Slowest relaxation of a stirred mixture of 4 species

N particles react by
2A ⇌ 2D, k = 2 forward, 2 back
A + C ⇌ 2B, k = 18 forward, 4 back
A + C ⇌ B + C, k = 3 forward, 1 back
A + D ⇌ C + D, k = 4 forward, 2 back
2B ⇌ B + C, k = 4 forward, 6 back
at rates k·nn′/N, or k·n(n − 1)/N for like reactants. Bound the master equation's least nonzero decay rate Δ, over all compositions, as N → ∞.

All bounds are rounded outwards (lower ones down, upper ones up). The percentage width comes from the printed bounds.

Write dp/dt = −Hp/N. Detailed balance holds at A:B:C:D = 1:3:2:1, so H is similar to a sum of positive terms hᵢⱼ, one for each pair of particles. Two particles: H = [[4,−4], [−4,4]] on AA,DD; H = [[21,−8,−1], [−18,16,−6], [−3,−8,7]] on AC,BB,BC; H = [[4,−2], [−4,2]] on AD,CD; and H = 0 on any other pair. So a pair term has norm at most 31.166.

Upper bounds. The fractions obey a′ = −4a² − 21ac − 4ad + 4b² + bc + 2cd + 4d², b′ = 39ac − 12b² + 5bc, c′ = −18ac + 4ad + 8b² − 6bc − 2cd, d′ = 4a² − 4d². Near an equilibrium, linear observables are eigenfunctions up to an error of order 1/√N, so each nonzero eigenvalue x of the linearized dynamics is at least Δ. Among the species present, its matrix is minus the Jacobian. For absent species it is instead minus the rate matrix of one such particle in that background, which counts as lost when a reaction leaves two of them. For example, by composition A:B:C:D,
0:0:1:0 has [[21,−1,0,0], [−3,7,0,0], [0,0,0,0], [0,0,0,2]], x(x − 2)(x² − 28x + 144) = 0, so Δ ≤ 2.
1:3:2:1 has [[54,−26,16,−8], [−78,62,−54,0], [32,−36,38,0], [−8,0,0,8]]/7, x(49x³ − 1134x² + 4440x − 3296) = 0, so Δ ≤ 0.9749.

Lower bounds. H² sums products of pair terms that coincide (≥ 0), share one particle (T) or are disjoint (R ≥ 0). If T + tR ≥ κH for n particles and some fixed t, averaging over the n-subsets of N particles gives T + tR(n − 3)/(N − 3) ≥ κH(N − 2)/(n − 2). For large N the left side is at most H², so Δ ≥ κ/(n − 2). For n = 3, κ is the least generalized eigenvalue away from the zero mode. On the classes of connected states on which H acts:
AAA,AAC,ABB,ABC,ACC,ADD,BBB,BBC,BCC,CDD: H = [[12,0,0,0,0,−4,0,0,0,0], [0,46,−8,−1,0,0,0,0,0,−4], [0,−36,16,−6,0,0,0,0,0,0], [0,−6,−8,28,0,0,−24,−2,0,0], [0,0,0,0,42,0,0,−8,−2,0], [−12,0,0,0,0,12,0,0,0,−4], [0,0,0,−18,0,0,48,−12,0,0], [0,0,0,−3,−36,0,−24,30,−12,0], [0,0,0,0,−6,0,0,−8,14,0], [0,−4,0,0,0,−8,0,0,0,8]], T = [[96,0,0,0,0,−64,0,0,0,16], [0,1218,−200,−46,0,32,24,2,0,−184], [0,−900,144,−108,0,0,144,12,0,144], [0,−276,−144,588,72,0,−912,132,24,24], [0,0,0,24,888,0,192,−272,−56,0], [−192,16,0,0,0,144,0,0,0,−56], [0,108,144,−684,432,0,1680,−660,144,0], [0,18,24,198,−1224,0,−1320,930,−216,0], [0,0,0,24,−168,0,192,−144,104,0], [96,−184,32,4,0,−112,0,0,0,56]], κ = −10.66
AAB,BDD: H = [[4,−4], [−4,4]], T = [[0,0], [0,0]], κ = 0
AAD,ABD,ACD,BBD,BCD,CCD,DDD: H = [[12,0,−2,0,0,0,−12], [0,4,0,0,−2,0,0], [−8,0,27,−8,−1,−4,0], [0,0,−18,16,−6,0,0], [0,−4,−3,−8,9,0,0], [0,0,−4,0,0,4,0], [−4,0,0,0,0,0,12]], T = [[128,0,−66,16,2,8,−192], [0,0,6,16,−14,0,0], [−264,4,284,−48,−8,−100,96], [144,24,−108,0,−12,72,0], [24,−28,−24,−16,28,12,0], [32,0,−100,32,4,8,0], [−64,0,8,0,0,0,96]], κ⁶ − 14κ⁵ − 124κ⁴ + 1352κ³ + 3520κ² − 15872κ − 27648 = 0, κ = −9.183
That proves nothing.

Lower bounds on Δ as n grows. Knabe's version uses only the n-particle gap ε and the pair term's norm, and the other columns are κ/(n − 2):
n | largest matrix | gap ε of H ≥ | Knabe (ε − 31.166)/(n − 2) | t = 0 | t = 1 | t = 100 | seconds
3 | 10 | 1.767 | none | fails (≈ −11) | fails (≈ −11) | fails (≈ −11) | 0.02
4 | 21 | 1.957 | none | fails (≈ −7.0) | fails (≈ −5.2) | fails (≈ −3.5) | 0.02
5 | 33 | 2.723 | none | fails (≈ −4.1) | fails (≈ −2.8) | fails (≈ −0.20) | 0.02
7 | 69 | 3.843 | none | fails (≈ −2.3) | fails (≈ −1.3) | 0.622 | 0.05
10 | 160 | 5.661 | none | fails (≈ −1.3) | fails (≈ −0.54) | 0.835 | 0.2
15 | 443 | 9.63 | none | fails (≈ −0.67) | fails (≈ −0.0011) | 0.934 | 1

So 0.934 ≤ Δ ≤ 0.9749, a width of 4.2% of the upper bound. A worst state (uncertified) at n = 15, t = 100 has mean composition 14:41:28:17%, against 14:43:29:14% for the best equilibrium above.